Ground-state bootstrap of a loop of three Josephson junctions

Superconducting islands 1 and 2 and the ground, 0, are joined by the junctions 1–0 (area 0.5), 1–2 (area 0.5, flux phase π) and 2–0. A junction of the default area, 1, has capacitance C and Josephson energy 1, in units of e²/2C. A further capacitance C joins each of 1–0 and 2–0. H = 4nᵀc⁻¹n + V, where c is the capacitance matrix in units of C, nⱼ = −i ∂/∂φⱼ counts Cooper pairs, with no cut-off, and
  V = −0.5 cos φ₁ − cos φ₂ + 0.5 cos(φ₁ − φ₂).
Bound the ground energy E₀ on both sides.

Bounds, including derived ones, are rounded outwards (lower ones down, upper ones up). Gaps and growth factors come from the printed numbers, and keep two significant digits.

Here c = [2, −0.5; −0.5, 2.5], so the charging energy is (40n₁² + 16n₁n₂ + 32n₂²)/19. The ground state is invariant under (φ₁, φ₂) → (−φ₁, −φ₂). For an angle θ, write i[H, θ] = 2κm with [θ, m] = i, and V′ = i[m, V]. The stationarity of m sin tθ is the recursion 2κt⟨m cos tθ m⟩ = ⟨V′ sin tθ⟩ − ½κt³⟨cos tθ⟩. For instance, at t = 1:
  θ = φ₁: κ = 40/19, m = n₁ + 0.2n₂, V′ = 0.5 sin φ₁ + 0.2 sin φ₂ − 0.4 sin(φ₁ − φ₂)
    ⟨m cos θ m⟩ = (95 − 400⟨cos φ₁⟩ − 76⟨cos φ₂⟩ − 95⟨cos 2φ₁⟩ − 38⟨cos(φ₁ + φ₂)⟩ + 38⟨cos(φ₁ − φ₂)⟩ + 76⟨cos(2φ₁ − φ₂)⟩)/1600
  θ = φ₁ − φ₂: κ = 56/19, m = (4n₁ − 3n₂)/7, V′ = (4 sin φ₁ − 6 sin φ₂ − 7 sin(φ₁ − φ₂))/14
    ⟨m cos θ m⟩ = (−133 + 114⟨cos φ₁⟩ + 76⟨cos φ₂⟩ − 784⟨cos(φ₁ − φ₂)⟩ − 76⟨cos(2φ₁ − φ₂)⟩ − 114⟨cos(φ₁ − 2φ₂)⟩ + 133⟨cos(2φ₁ − 2φ₂)⟩)/3136
  θ = φ₂: κ = 32/19, m = 0.25n₁ + n₂, V′ = 0.125 sin φ₁ + sin φ₂ + 0.375 sin(φ₁ − φ₂)
    ⟨m cos θ m⟩ = (152 − 57⟨cos φ₁⟩ − 256⟨cos φ₂⟩ − 19⟨cos(φ₁ + φ₂)⟩ + 19⟨cos(φ₁ − φ₂)⟩ − 152⟨cos 2φ₂⟩ + 57⟨cos(φ₁ − 2φ₂)⟩)/1024

For a real periodic F, H is the local energy ε = (H exp F)/exp F plus a positive form in the operators ∂ⱼ − ∂ⱼF. Take
  F = 0.16 cos φ₁ + 0.39 cos φ₂ − 0.13 cos(φ₁ − φ₂)
  ∂₁F = −0.16 sin φ₁ + 0.13 sin(φ₁ − φ₂)
  ∂₂F = −0.39 sin φ₂ − 0.13 sin(φ₁ − φ₂)
  ε = (−8547 − 4708 cos φ₁ − 14636 cos φ₂ + 1280 cos 2φ₁ + 1248 cos(φ₁ + φ₂) + 4302 cos(φ₁ − φ₂) + 6084 cos 2φ₂ − 1664 cos(2φ₁ − φ₂) − 3042 cos(φ₁ − 2φ₂) + 1183 cos(2φ₁ − 2φ₂))/47500
A sum of squares proves ε ≥ −0.43, so E₀ ≥ −0.43.

At level L, an operator O combines products of up to L of V's exponentials, and of up to L − 1 with one nⱼ. Every state has ⟨O†O⟩ ≥ 0, and the ground state is stationary and has ⟨O†[H, O]⟩ ≥ 0 too. The least and greatest ⟨H⟩ that they allow bound E₀, by exactly checked semidefinite duals. The gap is from the lower bound to the best trial energy, relative to the energy gained from V, −E₀ ≈ 0.305.

L | operators | lower, from ⟨O†O⟩ alone | lower | upper | gap | seconds
1 | 9 | −0.431 | −0.351 | none | 0.15 | 0.08
2 | 33 | −0.3109 | −0.304854 | 0.482 | 2.4×10⁻⁴ | 0.4
3 | 75 | −0.30503 | −0.304782278 | 0.389 | 1.6×10⁻⁸ | 5

Trial states give E₀ ≤ −0.279 (a product state) and E₀ ≤ −0.304782273 (all |nⱼ| ≤ 15). The bootstrap's upper bound can't pass about 0.27, the ground energy with n shifted by (0.5, 0.5), whose commutators are the same. With constraints left out at level 2:

restriction | lower | distance from the best trial energy grows by
only multiples of one term's angle | −0.30510 | ×4.4
⟨O†[H, O]⟩ ≥ 0 only at level 1, stationarity kept | −0.3098 | ×70
no product of two exponentials | −0.3141 | ×130
no new operator uses φ₁ | −0.3063 | ×21
no new operator uses φ₁ − φ₂ | −0.3071 | ×32

The constraints bound other means too. The last two columns are uncertified.

mean of | certified at level 2, with ⟨H⟩ ≤ the trial energy | an optimum of ⟨O†O⟩ ≥ 0 at level 1 | product state
cos φ₁ | [0.1137, 0.1168] | 0.17 | 0.13
cos(φ₁ − φ₂) | [−0.0606, −0.0582] | −0.082 | 0.058
cos φ₂ | [0.4319, 0.4389] | 0.52 | 0.45
n₁² | [0.01417, 0.01484] | 0.018 | 0.0084
n₁n₂ | [−0.00425, −0.00388] | −0.0051 | 0 within 10⁻⁴
n₂² | [0.1115, 0.1152] | 0.11 | 0.11

O = 0.7 sin φ₁ − sin φ₂ + 0.2 sin(φ₁ − φ₂) has zero mean, ⟨O[H, O]⟩ ≤ 1.605 and ⟨O²⟩ ≥ 0.902, so E₁ − E₀ ≤ 1.780 (diagonalization gives 1.697). With a flux phase of 0 on junction 1–2 instead, level 2 and a trial state put E₀ in [−0.42233, −0.42207], lower by at least 0.117. With a flux phase of π/2 on junction 1–2 instead, level 2 and a trial state put E₀ in [−0.36597, −0.36581], lower by at least 0.0610. Second-order perturbation theory gives −0.3987, which is provably too low.